Choosing moments to bound the energy of furfural in the extended Hubbard model

The molecule is C₅H₄O₂, with the SMILES O=Cc1ccco1. Its seven heavy atoms, numbered in that order, have one π orbital each, and the seven bonds are 1–2–…–7 and 3–7. The Hamiltonian is H = −t Σ hᵢⱼ + Σ εᵢnᵢ + U Σ nᵢ↑nᵢ↓ + V Σ (nᵢ − zᵢ)(nⱼ − zⱼ), where hᵢⱼ = Σσ (c†ᵢσ cⱼσ + h.c.) hops along a bond. Here t = 1, U = 4 and V = 1 on the bonds, so energies are in units of t. The site energy εᵢ is −1 on oxygen 1, −4 on oxygen 7, and 0 elsewhere. The core charge zᵢ is 2 on atom 7, and 1 elsewhere.

E₀ is the lowest energy of this finite lattice model with eight π electrons. Which of 12 families of constraints raise a lower bound on it most?

Bounds are rounded outwards (lower ones down, upper ones up), and in the table of candidates, shares between 1.5% and 2% are rounded down. Unless stated otherwise, gaps and percentages come from the printed numbers.

The Hückel levels are −4.490, −1.841, −1.402, −0.709, 0.371, 1.284 and 1.787, so eight free electrons close a shell below a gap of 1.080, at a total of −16.88. With the interaction, the best determinant found, which breaks spin symmetry with |n↑ − n↓| up to 0.71, gives E₀ ≤ −8.7210, and a Lanczos vector of spin 0 over 1225 determinants gives E₀ ≤ −9.4999. Their difference, 0.7789, serves as the correlation energy.

A ground state makes the matrix ⟨A†B⟩ positive semidefinite for A, B in any list of operators, and has ⟨A†(Σnᵢ − 8)⟩ = 0, so the least ⟨H⟩ under these conditions is a lower bound. The first list has 1, cᵢσ, nᵢ, nᵢ↑nᵢ↓, cᵢ↑cᵢ↓, the spins Sᵢ and their adjoints. Averaging over spin rotations leaves 161 unknown moments, and the bound is −12.8363. No state has the optimal moments found. They make atom 5 empty, single and double with probabilities p₀ = 0.000, p₁ = 0.996 and p₂ = 0.004, for which Cauchy–Schwarz limits √(⟨h₄₅⟩² + ⟨h₅₆⟩²) to √(8p₁)(√p₀ + √p₂) = 0.18, yet they have √(1.185² + 1.547²) = 1.95.

At atom 3 the equations of motion are
  [c₃↑, H] = −c₂↑ − c₄↑ − c₇↑ + 4n₃↓c₃↑ + φc₃↑,
  [n₃↓c₃↑, H] = 4n₃↓c₃↑ + φn₃↓c₃↑ − (n₃↓c₂↑ − S⁻₃c₂↓ + c†₂↓c₃↑c₃↓) − (n₃↓c₄↑ − S⁻₃c₄↓ + c†₄↓c₃↑c₃↓) − (n₃↓c₇↑ − S⁻₃c₇↓ + c†₇↓c₃↑c₃↓),
where φ = (n₂ − 1) + (n₄ − 1) + (n₇ − 2) is the potential of the other atoms.
They suggest some of these 12 candidates, each taken together with adjoints, spin-rotated images and i ↔ j:
- Hubbard operators: nᵢ↓cᵢ↑ on the 7 atoms
- bond hops: c†ᵢσ cⱼσ′ on the 7 bonds
- bond pairs: cᵢσ cⱼσ′ on the 7 bonds
- spin-dressed electrons: Sᶻᵢcⱼ↑ + S⁻ᵢcⱼ↓ on the 7 bonds
- charge-dressed electrons: nᵢcⱼ↑ on the 7 bonds
- pair-dressed holes: c†ⱼ↓cᵢ↑cᵢ↓ on the 7 bonds
- spin-3/2 operators: S⁺ᵢcⱼ↓ on the 7 bonds
- spin-dressed Hubbard operators: Sᶻᵢ(nⱼ↓ − ½)cⱼ↑ + S⁻ᵢ(nⱼ↑ − ½)cⱼ↓ on the 7 bonds
- distant spin dressings: Sᶻᵢcₖ↑ + S⁻ᵢcₖ↓ on the 8 pairs i, k two bonds apart
- distant charge dressings: nᵢcₖ↑ on the 8 pairs i, k two bonds apart
- two-site density matrices: ρ ⪰ 0 on the 7 bonds
- three-site density matrices: ρ ⪰ 0 on the 8 connected triples

Each round tries every candidate left. The table gives the share of the remaining gap that it closes, and the best is kept. A row ends when its family is kept. We stop after six rounds. Figures for sets whose bounds aren't printed use unrounded values.

candidate | round 1 | round 2 | round 3 | round 4 | round 5 | round 6
Hubbard operators | 66% | 14% | 16% | 19%
bond hops | 86%
bond pairs | 45% | 9% | 5% | 1.9% | 1% | 1%
spin-dressed electrons | 0% | 17% | 30%
charge-dressed electrons | 54% | 5% | <0.1% | 8% | 34%
pair-dressed holes | 42% | 4% | 0.3% | 11% | 11% | 38%
spin-3/2 operators | 0% | 5% | 8% | <0.1% | 0% | 0%
spin-dressed Hubbard operators | 0% | 0% | 0% | 11% | 17% | 36%
distant spin dressings | 0% | 3% | 3% | 16% | 20% | 36%
distant charge dressings | 12% | 1.6% | 0% | 12% | 32% | 34%
two-site density matrices | 32% | 3% | 0% | 0% | 0% | 0%
three-site density matrices | 85% | 43%

round | added | moments | largest block | seconds for the kept set | E₀ ≥ | gap/correlation energy
1 | bond hops | 356 | 28 | 0.09 | −9.9709 | 60%
2 | three-site density matrices | 859 | 28 | 0.5 | −9.7670 | 34%
3 | spin-dressed electrons | 949 | 28 | 0.6 | −9.6875 | 24%
4 | Hubbard operators | 1005 | 28 | 0.6 | −9.6526 | 20%
5 | charge-dressed electrons | 1237 | 42 | 1.0 | −9.6012 | 13%
6 | pair-dressed holes | 1573 | 56 | 1.7 | −9.5631 | 8.1%

The spin-dressed electrons work together with the bond hops: they raise the bound by under 0.001 in round 1, but by 0.082 in round 2. Once the bond hops are in, the gain from three-site density matrices falls from 2.821 to 0.2039. Leaving one family out of the final set multiplies its gap by 1.01 (bond hops), 1.37 (three-site density matrices), 1.87 (spin-dressed electrons), 2.1 (Hubbard operators), 2.2 (charge-dressed electrons) and 1.60 (pair-dressed holes).

Here are some uncertified moments of the optima found, beside the trial state's. Some spin correlations are left out.

moment | round 1 | round 2 | round 6 | trial state
⟨n₁⟩ | 1.192 | 1.174 | 1.148 | 1.145
⟨n₂⟩ | 0.944 | 0.922 | 0.907 | 0.902
⟨n₃⟩ | 1.066 | 1.073 | 1.072 | 1.074
⟨n₄⟩ | 1.008 | 1.012 | 1.015 | 1.013
⟨n₅⟩ | 1.027 | 1.025 | 1.032 | 1.036
⟨n₁↑n₁↓⟩ | 0.229 | 0.221 | 0.198 | 0.198
⟨n₂↑n₂↓⟩ | 0.101 | 0.108 | 0.096 | 0.093
⟨n₃↑n₃↓⟩ | 0.172 | 0.195 | 0.194 | 0.196
⟨n₄↑n₄↓⟩ | 0.121 | 0.133 | 0.147 | 0.150
⟨n₅↑n₅↓⟩ | 0.136 | 0.150 | 0.159 | 0.163
⟨h₁₂⟩ | 1.431 | 1.440 | 1.486 | 1.529
⟨h₂₃⟩ | 0.894 | 0.901 | 0.765 | 0.706
⟨h₃₄⟩ | 1.183 | 1.262 | 1.263 | 1.286
⟨h₃₇⟩ | 0.843 | 0.781 | 0.711 | 0.707
⟨h₄₅⟩ | 1.090 | 1.077 | 1.011 | 0.990
⟨S₁·S₂⟩ | – | −0.431 | −0.469 | −0.490
⟨S₂·S₃⟩ | – | −0.186 | −0.136 | −0.109
⟨S₃·S₄⟩ | – | −0.356 | −0.344 | −0.341
⟨S₃·S₇⟩ | – | −0.072 | −0.052 | −0.052

The mean occupations per one-electron orbital, each rounded on its own, are:

level | round 1 | round 2 | round 6 | trial state
−4.490 | 1.940 | 1.957 | 1.970 | 1.972
−1.841 | 1.828 | 1.850 | 1.863 | 1.860
−1.402 | 1.869 | 1.852 | 1.847 | 1.857
−0.709 | 1.901 | 1.836 | 1.705 | 1.722
0.371 | 0.224 | 0.323 | 0.343 | 0.312
1.284 | 0.157 | 0.108 | 0.162 | 0.162
1.787 | 0.081 | 0.074 | 0.111 | 0.115

With the multipliers checked in interval arithmetic, the families kept give −9.5631 ≤ E₀ ≤ −9.4999. For other values of V, here is the bracket with the first list and Hubbard operators, and the share of it that one more family closes.

V | 0 | 0.5 | 2 | 4
E₀ ≤ | −8.756 | −9.091 | −10.761 | −18.063
E₀ ≥ | −9.216 | −9.848 | −12.913 | −21.277
bond hops | 11% | 47% | 78% | 60%
bond pairs | 0% | 1% | 1% | 16%
spin-dressed electrons | 60% | 30% | 2% | 6%
charge-dressed electrons | 26% | 58% | 80% | 80%
pair-dressed holes | 10% | 6% | 1% | 3%
spin-3/2 operators | 0% | 0% | 0% | 0%
spin-dressed Hubbard operators | 43% | 19% | 1% | 1%
distant spin dressings | 23% | 13% | 1% | 1%
distant charge dressings | 4% | 39% | 72% | 62%
two-site density matrices | 2% | 10% | 8% | 23%
three-site density matrices | 52% | 67% | 70% | 84%